8 to 104 fermions held together by a logarithmic potential

N identical fermions move in the three-dimensional continuum at zero total momentum, with H = Σpᵢ²/2m + Σv(rᵢⱼ) over all pairs and v(r) = ln r. Units are ħ = m = 1. They have three spin states. Bound the bottom E of the spectrum when these hold 3 + 3 + 2, 6 + 6 + 5 or 35 + 35 + 34 particles.

Bounds are rounded outwards (lower ones down, upper ones up), with each boson energy in the summary rounded up. Gaps come from the printed numbers.

Pairs. At zero total momentum H is the sum over pairs of ap² + v with a = 2/N (Hall–Post), so an even pair is above that operator's lowest even level, and an odd pair above its lowest odd one. Even pairs outnumber odd ones by at most Σ(column − row) over the Young diagram whose columns are the spin populations.
Stars. H is also half the sum, over each choice of a central particle, of the others moving independently around it in ap² + v with a = 1/(N − 1) (Lévy-Leblond). They must fill its levels by Pauli's rule. Let Fₙ be the sum of the lowest n states; labels such as 1p count the levels within a partial wave. A spin state with n particles then contributes [(N − n)Fₙ + nFₙ₋₁]/2.
Upper bounds come from determinants of oscillator orbitals, the lowest being exp(−r²/2s), filled in the order x, y, z, xx, xy, xz, yy, …. With Q quanta, their internal kinetic energy is (Q + (3/2)(N − 1))/2s, and their potential energy is a sum of Talmi integrals Iₖ, the means of v in the densities r²ᵏ exp(−r²/2s). As v is concave in r², any tangent α + λr² lies above it, and that solvable problem bounds E from the same side (envelope theory).

N = 3 + 3 + 2. At a = 1/4 the even and odd levels are at least 0.3511 and 0.9479. The diagram gives 0, so at least 14 of the 28 pairs are odd, and E ≥ 14 × 0.3511 + 14 × 0.9479 ≥ 18.18. At a = 1/7 the lowest states are at or above 0.0713 (1s) and 0.6681 (1p ×3), so E ≥ 5 F₃ + 6 F₂ + F₁ = 5 × 1.4075 + 6 × 0.7394 + 1 × 0.0713 ≥ 11.54. The determinant has Q = 5 and ⟨H⟩ = 7.75/s + 12I₀ + 12I₁ + 4I₂. At s = 0.554, I₀, I₁, … ≈ 0.06952, 0.4029, 0.6029, so ⟨H⟩ ≈ 13.99 + 8.08 and E ≤ 22.07. The tangent at r = 1.56 has α ≈ −0.05531 and λ ≈ 0.2055, so E ≤ 28α + 15.5√(16λ) ≤ 26.56.

N = 6 + 6 + 5. At a = 2/17 the even and odd levels are at least −0.0258 and 0.5711. The diagram gives −24, so at least 80 of the 136 pairs are odd, and E ≥ 56 × (−0.0258) + 80 × 0.5711 ≥ 44.24. At a = 1/16 the lowest states are at or above −0.3420 (1s), 0.2548 (1p ×3), 0.4611 (2s) and 0.6270 (1d ×5), so E ≥ 11 F₆ + 12 F₅ + 2.5 F₄ = 11 × 1.5105 + 12 × 0.8835 + 2.5 × 0.4224 ≥ 28.27. The determinant has Q = 19 and ⟨H⟩ = 21.5/s + (2447/64)I₀ + (1033/16)I₁ + (321/32)I₂ + (253/16)I₃ + (471/64)I₄. At s = 0.316, I₀, I₁, … ≈ −0.21119, 0.12215, 0.32215, 0.46500, 0.57611, so ⟨H⟩ ≈ 68.04 + 14.64 and E ≤ 82.68. The tangent at r = 1.3 has α ≈ −0.23764 and λ ≈ 0.29586, so E ≤ 136α + 43√(34λ) ≤ 104.07.

N = 35 + 35 + 34. At a = 1/52 the even and odd levels are at least −0.9313 and −0.3345. The diagram gives −1648, so at least 3502 of the 5356 pairs are odd, and E ≥ 1854 × (−0.9313) + 3502 × (−0.3345) ≥ −2899. At a = 1/103 the lowest states are at or above −1.2731 (1s), −0.6763 (1p ×3), −0.4700 (2s), −0.3041 (1d ×5), −0.1665 (2p ×3), −0.0333 (1f ×7), −0.0278 (3s), 0.0700 (2d ×5), 0.1735 (3p ×3) and 0.1797 (1g ×9), so E ≥ 69 F₃₅ + 70 F₃₄ + 17 F₃₃ = 69 × (−4.1042) + 70 × (−4.2839) + 17 × (−4.4636) ≥ −659. The determinant has Q = 311 and ⟨H⟩ = 232.75/s + ⟨V⟩. At s = 0.0869, ⟨H⟩ ≈ 2678.4 − 1472.3 and E ≤ 1207. The tangent at r = 0.887 has α ≈ −0.6199 and λ ≈ 0.6355, so E ≤ 5356α + 465.5√(208λ) ≤ 2032.

Summary. The first bound puts every pair in the even level. The gap is between the best lower bound and the upper one, relative to the trial state's kinetic energy.
N | no Pauli rule | parity | stars | upper bound | gap
3 + 3 + 2 | 9.83 | 18.18 | 11.54 | 22.07 | 28% (parity)
6 + 6 + 5 | −3.51 | 44.24 | 28.27 | 82.68 | 56% (parity)
35 + 35 + 34 | −4989 | −2899 | −659 | 1207 | 70% (stars)
Subtracting the energy of a Gaussian state of as many bosons proves that antisymmetry costs at least 18.18 − 10.49 = 7.69 for N = 8, 44.24 + 0.33 = 44.57 for N = 17 and −659 + 4863 = 4204 for N = 104.